A one-dimensional atom ABC with contact forces

The real line holds one particle A of mass 1 and charge −1, one particle B of mass 2 and charge 1 and a fixed centre C of charge 3. H = Σpᵢ²/2mᵢ + Σgᵢⱼδ(xᵢ − xⱼ) over three pairs (ħ = 1), with the charges' products g(AB) = −1, g(AC) = −3 and g(BC) = 3. Is ABC stable, and where is the bottom E of its spectrum?

Decimal bounds, including those on the binding energy, are rounded outwards (lower ones down, upper ones up). Percentages come from the printed bounds.

A pair of reduced mass μ has the cusp exp(−κ|x|), with κ = −μg: κ(AB) = 1 × 2/3 = 2/3, κ(AC) = 3 × 1 = 3 and κ(BC) = −3 × 2 = −6. So AB is bound at −½ × 2/3 × 1 = −1/3 and AC is bound at −½ × 3 × 3 = −9/2.

Share each particle's kinetic energy equally among its attractive pairs (two for A, one for B), which then have reduced masses μ(AB) = 1 and μ(AC) = 2. Dropping the BC repulsion leaves E ≥ −Σμg²/2 = −19/2 = −9.5000.

Barta: E is at least the least Hψ/ψ of any positive ψ. The product ψ of the three cusps cancels every δ, and decays in each gap at the rate a = Σκ of the pairs spanning it. With vᵢ = −∂ᵢ ln ψ/mᵢ, the three orderings up to reflection have
ordering | a | v | Hψ/ψ = −Σ½mv²
ABC | 11/3, −3 | −11/3, 10/3, 0 | −121/18 − 100/9 = −107/6
ACB | 11/3, −16/3 | −11/3, 0, −8/3 | −121/18 − 64/9 = −83/6
BAC | −16/3, −3 | 8/3, −7/3, 0 | −64/9 − 49/18 = −59/6
The least value, in ABC, proves E ≥ −107/6 ≥ −17.8334. The rate between B and AC is −16/3, so ψ is not normalizable and is no trial state.

The v need not be a gradient. Squaring ∂ᵢ + mᵢvᵢ proves E ≥ −max Σ½mv² whenever the separation speeds of two neighbours, before and after their exchange, add up to at least −2g: 2 for AB, 6 for AC and −6 for BC. The centre C keeps v = 0. The optimum rounds to this, with v reversed and negated in mirror images.
ordering | v | Σ½mv²
ABC | −2.58, 1.29, 0 | 4.9923
ACB | −3.16, 0, 0 | 4.9928
BAC | −0.97, −2.84, 0 | 4.9737
In ACB, for instance, AC has 3.16 + 2.84 = 6 with CAB and CB has 0 − 1.29 = −1.29 with ABC. Hence E ≥ −4.9928.

For an upper bound, let the rate in a gap depend freely on the two groups that it separates: a = 3 for A–BC, 0.01 for B–AC and 3 for C–AB.
ordering | probability, rounded to sum to 1 | v | Σ½mv² | contacts Σga
ABC | 0.0016 | −3, 0, 0 | 4.500 | −3 + 9 = 6
ACB | 0.4992 | −3, 0, 0.005 | 4.500 | −9 + 0.03 = −8.97
BAC | 0.4992 | −0.005, −2.99, 0 | 4.470 | −0.01 − 9 = −9.01
The unrounded entries give E ≤ −4.4799, and sums of 3, 8 and 24 such functions give −4.4998, −4.4998 and −4.4999 (0.45 s).

Against E ≤ −9/2, the energy of separated fragments, relative gaps are 111% for shared kinetic energy, 296% for Barta and 11% for the unrounded v, whose bound is −4.9869 (9 ms). Dropping the BC repulsion lowers that to −5.298.

Thresholds are −9/2 for B + AC, −1/3 for C + AB and 0 for A + BC. The upper bound is not below the value for B + AC, so stability is left open, but the binding energy cannot exceed 0.4869.